Lowest level of a polyomino of 15 squares with repulsive and attractive walls

· A · · ·
· B C D ·
E F G H ·
I J K L M
· N O · ·

In the union of these 15 unit squares, a particle has the energy ∫|∇ψ|² + ∮αψ², so that ∂ψ/∂n + αψ = 0 on the boundary. Here α = −2 along the bottom of I, the right of DH and the right of M; and α = 1 on every other wall. Bound the lowest eigenvalue λ, in the continuum, and decide its sign. Also bound s = ∫ψ² over the walls with α = −2, for the normalized ground state.

Bounds are rounded outwards (lower ones down, upper ones up). Gaps and the bounds on s come from the printed numbers.

A constant ψ gives λ ≤ (1×16 − 2×4)/15 = 8/15. Along a straight run of squares, the energy per unit probability is at least the lowest level of an interval with the same length and end coefficients.

direction | runs | length | α at the ends | level ≥
along x | A | 1 | 1, 1 | 1.707
along x | BCD | 3 | −2, 1 | −4.001
along x | EFGH | 4 | −2, 1 | −4.001
along x | IJKLM | 5 | −2, 1 | −4.001
along x | NO | 2 | 1, 1 | 0.740
along y | ABFJN | 5 | 1, 1 | 0.208
along y | CGKO | 4 | 1, 1 | 0.289
along y | DHL | 3 | 1, 1 | 0.434
along y | EI | 2 | −2, 1 | −4.002
along y | M | 1 | 1, 1 | 1.707

No square's two runs are cheaper than E's, so slicing gives λ ≥ −8.003.

From above, try a piecewise bilinear ψ with these corner values:

 ·  0  0  ·  ·  ·
 ·  0  0  2 15  ·
 0  0  0  2 20  ·
 0  0  0  2  4  2
 0  0  0  0  0  3
 ·  0  0  0  ·  ·

Summed over A to O, ∫|∇ψ|² = (0 + 0 + 24 + 1504 + 0 + 0 + 24 + 1240 + 0 + 0 + 16 + 64 + 40 + 0 + 0)/6 = 1456/3 and ∫ψ² = (0 + 0 + 48 + 4168 + 0 + 0 + 48 + 2320 + 0 + 0 + 16 + 112 + 196 + 0 + 0)/36 = 1727/9. The integral of ψ² is 480 where α = −2 and 100 where α = 1. So λ ≤ −3372/1727 ≤ −1.952.

Hersch's method gives each shared edge its own number p, and adds p∫ψ² over that edge to the energy on one side and −p∫ψ² on the other, which changes nothing in total. Each square then separates into intervals with these Robin coefficients at their ends (α at walls), and λ is at least the lowest square's level. The table gives each interval's two coefficients and its ground state, with rounded constants and coordinates measured within the square, and adds up the exact levels, each rounded down.

square | x ends: ground state | y ends: ground state | level ≥
A | (1, 1): cos(1.31x − 0.65) | (−2.15, 1): cosh(2.17(1−y) + 0.50) | 1.707 − 4.713 = −3.006
B | (1, −2.04): cosh(2.06x + 0.53) | (0.02, 2.15): sin(1.11(1−y) + 0.48) | −4.256 + 1.235 = −3.021
C | (2.04, −2): sinh(2.00x + 2.3) | (0.21, 1): cos(0.996y − 0.21) | −3.998 + 0.991 = −3.007
D | (2, −2): exp(2x) | (0.18, 1): cos(0.978y − 0.18) | −4.000 + 0.957 = −3.043
E | (1, −1.79): cosh(1.82x + 0.62) | (−0.33, 1): sin(0.526(1−y) + 0.48) | −3.304 + 0.276 = −3.028
F | (1.79, −1.83): cosh(1.83x + 2.2) | (0.41, −0.02): cos(0.580y − 0.61) | −3.353 + 0.336 = −3.017
G | (1.83, −1.79): sinh(1.79x + 2.2) | (0.51, −0.21): cos(0.419y − 0.88) | −3.201 + 0.175 = −3.026
H | (1.79, −2): cosh(2.00x + 1.4) | (2.3, −0.18): sin(0.985y + 0.40) | −4.017 + 0.970 = −3.047
I | (1, 0.36): cos(1.07x − 0.75) | (−2, 0.33): cosh(2.05(1−y) + 0.16) | 1.152 − 4.197 = −3.045
J | (−0.36, −1.61): cosh(1.76x − 0.21) | (0.81, −0.41): sin(0.245y + 0.29) | −3.101 + 0.059 = −3.042
K | (1.61, −1.84): cosh(1.85x + 1.3) | (2.23, −0.51): sin(0.606y + 0.27) | −3.409 + 0.366 = −3.043
L | (1.84, 1.18): cos(1.53x − 0.88) | (1, −2.3): cosh(2.32y + 0.46) | 2.348 − 5.373 = −3.025
M | (−1.18, −2): cosh(2.18x − 0.61) | (1, 1): cos(1.31y − 0.65) | −4.751 + 1.707 = −3.044
N | (1, −1.53): cosh(1.56x + 0.76) | (1, −0.81): sinh(0.764y + 1.0) | −2.434 − 0.585 = −3.019
O | (1.53, 1): cos(1.43x − 0.82) | (1, −2.23): cosh(2.25y + 0.48) | 2.043 − 5.059 = −3.016

Hence λ ≥ −3.047, set by H. Subdividing tightens this. Each row below uses the optimal p on its grid for the lower bound, and Rayleigh–Ritz with piecewise biquadratic functions for the upper one. The best trial state's kinetic energy is 4.35. Graded parts grow as 1:3:5:… from both ends.

parts per side | numbers p | functions | lower | upper | gap/kinetic energy | time
1 | 20 | 81 | −3.043 | −2.877 | 3.8% | 10 ms
2 equal | 100 | 281 | −3.011 | −2.950 | 1.4% | 20 ms
4 graded | 440 | 1041 | −2.982 | −2.965 | 0.39% | 60 ms
8 graded | 1840 | 4001 | −2.9728 | −2.9687 | 0.094% | 0.3 s
16 graded | 7520 | 15681 | −2.9702 | −2.9691 | 0.025% | 1.0 s

The attraction pulls λ below zero, which the bilinear trial state is the first to prove.

If α = −2 is changed to β, the old ground state shows that the new level is at most −2.9691 + (β + 2)s.

β | lower | upper | hence
−3 | −7.8780 | −7.8758 | s ≤ 4.91
−2.2 | −3.7854 | −3.7834 | s ≤ 4.09
−1.8 | −2.2417 | −2.2399 | s ≥ 3.63
−1 | −0.2029 | −0.2016 | s ≥ 2.76

The best biquadratic trial state has s = 3.86, with 97.6% along the right of DH, 2.4% along the right of M and <0.1% along the bottom of I.